Order of two Bloch levels at R in a simple cubic lattice with space group Pn3̄m

A particle in the infinite continuum has H = −∇² + V, with

V = −0.1 C₁ + 0.4 C₂ + 0.05 C₃
C₁ = cos(x + y) − cos(x − y) + cyclic
C₂ = cos x cos y cos z
C₃ = cos 2x + cos 2y + cos 2z

Lengths are in units of a/2π and energies of (2πħ/a)²/2m, for a cube of side a. Reciprocal vectors G = (h, j, l) have integer entries, and |G|² = h² + j² + l².

At Bloch vector k = (1/2, 1/2, 1/2), sector A is even under (x, y, z) → (−x, y + π, z + π) and (z, y, x), and odd under (x + π, −y, z + π). Sector B is even under (−z + π, y, −x + π), and odd under (−z, −x, −y). Bound their lowest levels, E_A and E_B, and Δ = E_B − E_A. “+ cyclic” adds the two images, under x → y → z → x, of all the terms before it in its sum.

Bounds are rounded outwards (lower ones down, upper ones up), and each term in a sum's upper bound is rounded up. Percentages, and bounds on Δ for this V, come from the printed numbers.

Term by term V ≥ −(0.1×6 + 0.4×1 + 0.05×3) = −1.15, and subdividing the cell proves V ≥ v = −0.351.

Sector A has symmetrized waves of kinetic energy 0.75, 2.75, 2.75, …, of which eight are needed.

function | kinetic energy t | mean square
f₁ = cos(x/2 + y/2) sin(z/2) + sin(x/2 − y/2) cos(z/2) | 0.75 | 1/2
f₂ = sin(3x/2 + y/2) cos(z/2) − cos(3x/2 − y/2) sin(z/2) + cos(x/2 + y/2) sin(3z/2) − sin(x/2 − y/2) cos(3z/2) | 2.75 | 1
f₃ = sin(x/2 + 3y/2) cos(z/2) + cos(x/2 − 3y/2) sin(z/2) | 2.75 | 1/2
f₄ = cos(3x/2 + 3y/2) sin(z/2) − sin(3x/2 − 3y/2) cos(z/2) + sin(x/2 + 3y/2) cos(3z/2) − cos(x/2 − 3y/2) sin(3z/2) | 4.75 | 1
f₅ = sin(3x/2 + y/2) cos(3z/2) + cos(3x/2 − y/2) sin(3z/2) | 4.75 | 1/2
f₆ = cos(5x/2 + y/2) sin(z/2) + sin(5x/2 − y/2) cos(z/2) + cos(x/2 + y/2) sin(5z/2) + sin(x/2 − y/2) cos(5z/2) | 6.75 | 1
f₇ = cos(3x/2 + 3y/2) sin(3z/2) + sin(3x/2 − 3y/2) cos(3z/2) | 6.75 | 1/2
f₈ = cos(x/2 + 5y/2) sin(z/2) + sin(x/2 − 5y/2) cos(z/2) | 6.75 | 1/2

C₁f₁ = (1/2) f₁ − f₃ + (1/2) f₄ + (1/2) f₅
C₂f₁ = −(1/8) f₁ + (1/8) f₂ − (1/8) f₃ − (1/8) f₄ + (1/8) f₅ + (1/8) f₇
C₃f₁ = −(1/2) f₂ + (1/2) f₃ + (1/2) f₆ + (1/2) f₈
Vf₁ = −0.1 f₁ + 0.025 f₂ + 0.075 f₃ − 0.1 f₄ + 0.025 f₆ + 0.05 f₇ + 0.025 f₈

So f₁ has energy θ = 0.75 − 0.1 = 0.65, and squared couplings (after normalization) w₂ = 0.025²×2 = 0.00125, w₃ = 0.075² = 0.005625, w₄ = 0.1²×2 = 0.02, w₆ = 0.025²×2 = 0.00125, w₇ = 0.05² = 0.0025 and w₈ = 0.025² = 0.000625. W = V − v is nonnegative with mean 0.251 in f₁, so Cauchy–Schwarz gives W ≥ |Wf₁⟩⟨Wf₁|/⟨f₁, Wf₁⟩ (Aronszajn). This rank-one term lifts the lowest level of −∇² + v from 0.399 to at least E, for any E between that and the next level, 2.399, at which Σ w/(t + v − E) ≤ 0.251²/(E − 0.399) − 0.251. At E = 0.6403 the left side is 0.006875/1.7587 + 0.02/3.7587 + 0.004375/5.7587 ≤ 0.00391 + 0.00533 + 0.00076 = 0.01000 and the right is at least 0.01008, so E_A ≥ 0.6403. V averages 0.05 in f₄, so f₁ + u f₄ has energy (0.65 − 0.4 u + 9.6 u²)/(1 + 2 u²), and u = 0.024 gives E_A ≤ 0.6452.

Sector B starts at t = 0.75, 2.75, 4.75, …, of which five are needed.

function | t | mean square
g₁ = sin(x/2 + y/2) cos(z/2) + cos(x/2 − y/2) sin(z/2) | 0.75 | 1/2
g₂ = sin(3x/2 + y/2 + z/2) − sin(3x/2 + y/2 − z/2) − sin(3x/2 − y/2 + z/2) − sin(3x/2 − y/2 − z/2) + cyclic | 2.75 | 6
g₃ = sin(3x/2 + 3y/2 + z/2) + sin(3x/2 + 3y/2 − z/2) − sin(3x/2 − 3y/2 + z/2) + sin(3x/2 − 3y/2 − z/2) + cyclic | 4.75 | 6
g₄ = sin(5x/2 + y/2 + z/2) + sin(5x/2 + y/2 − z/2) + sin(5x/2 − y/2 + z/2) − sin(5x/2 − y/2 − z/2) + cyclic | 6.75 | 6
g₅ = sin(3x/2 + 3y/2) cos(3z/2) + cos(3x/2 − 3y/2) sin(3z/2) | 6.75 | 1/2

C₁g₁ = −(3/2) g₁ + (1/2) g₂ + (1/4) g₃
C₂g₁ = −(1/8) g₁ − (1/16) g₂ + (1/16) g₃ + (1/8) g₅
C₃g₁ = (1/4) g₂ + (1/4) g₄
Vg₁ = 0.1 g₁ − 0.0625 g₂ + 0.0125 g₄ + 0.05 g₅

Here θ = 0.75 + 0.1 = 0.85, and w₂ = 0.0625²×12 = 0.046875, w₄ = 0.0125²×12 = 0.001875 and w₅ = 0.05² = 0.0025. Now W has mean 0.451, and E = 0.821 lies between 0.399 and 2.399. The sum is 0.046875/1.578 + 0.004375/5.578 ≤ 0.0298 + 0.0008 = 0.0306, against 0.451²/0.422 − 0.451 ≥ 0.0309, so E_B ≥ 0.821. V averages 0.05 in g₂, so g₁ + u g₂ has energy (0.85 − 1.5 u + 33.6 u²)/(1 + 12 u²), and u = 0.032 gives E_B ≤ 0.827.

So far 0.1758 ≤ Δ ≤ 0.1867, which already puts A lower. Now let P project on a sector's n functions of least kinetic energy, listed above or not. Ritz's upper bound ignores the rest. Schur's lower bound keeps the couplings to them, but lowers V to −0.351 among them. Aronszajn's lowers W = V + 0.351 ≥ 0 to WP(PWP)⁻¹PW, and also bounds the second level, which Temple's inequality needs.

sector | n | Ritz (upper) | Schur | Aronszajn | Temple | (upper − best lower)/splitting | time
A | 1 | 0.6500 | 0.6400 | 0.6403 | 0.6321 | 5.3% | 7 ms
A | 3 | 0.6470 | 0.6408 | 0.6410 | 0.6343 | 3.3% | 6 ms
A | 8 | 0.6414686 | 0.6414629 | 0.6414629 | 0.6414386 | 0.0031% | 6 ms
A | 22 | 0.64146320 | 0.64146315 | 0.64146315 | 0.64146283 | 2.7×10⁻⁵% | 8 ms
B | 1 | 0.850 | 0.819 | 0.821 | 0.819 | 16% | 6 ms
B | 3 | 0.82623 | 0.82549 | 0.82550 | 0.82416 | 0.40% | 6 ms
B | 7 | 0.8255508 | 0.8255492 | 0.8255492 | 0.8255422 | 0.00087% | 6 ms

Hence 0.18408600 ≤ Δ ≤ 0.18408765, and A is lower. Among all the levels at this k (uncertified), E_A is shared by bands 1 to 3 and E_B is band 7.

First-order perturbation theory gives Δ = 0.2. Second order gives 0.65 − 0.006875/2 − 0.02/4 − 0.004375/6 ≈ 0.64083 for A, which is provably too low, by about 0.34% of |Δ|. For B it gives 0.85 − 0.046875/2 − 0.004375/6 ≈ 0.82583, which is provably too high, by about 0.15% of |Δ|.

By Hellmann–Feynman, ⟨C⟩ is a level's slope in that term's amplitude. The means in the converged states are uncertified, and the last column is proved.

term | mean in f₁ | in state A | in g₁ | in state B | Δ without the term
C₁ | 1/2 | 0.61 | −3/2 | −1.13 | [−0.000001, 0.000001]
C₂ | −1/8 | −0.14 | −1/8 | −0.18 | [0.199, 0.200]
C₃ | 0 | −0.03 | 0 | 0.17 | [0.174, 0.175]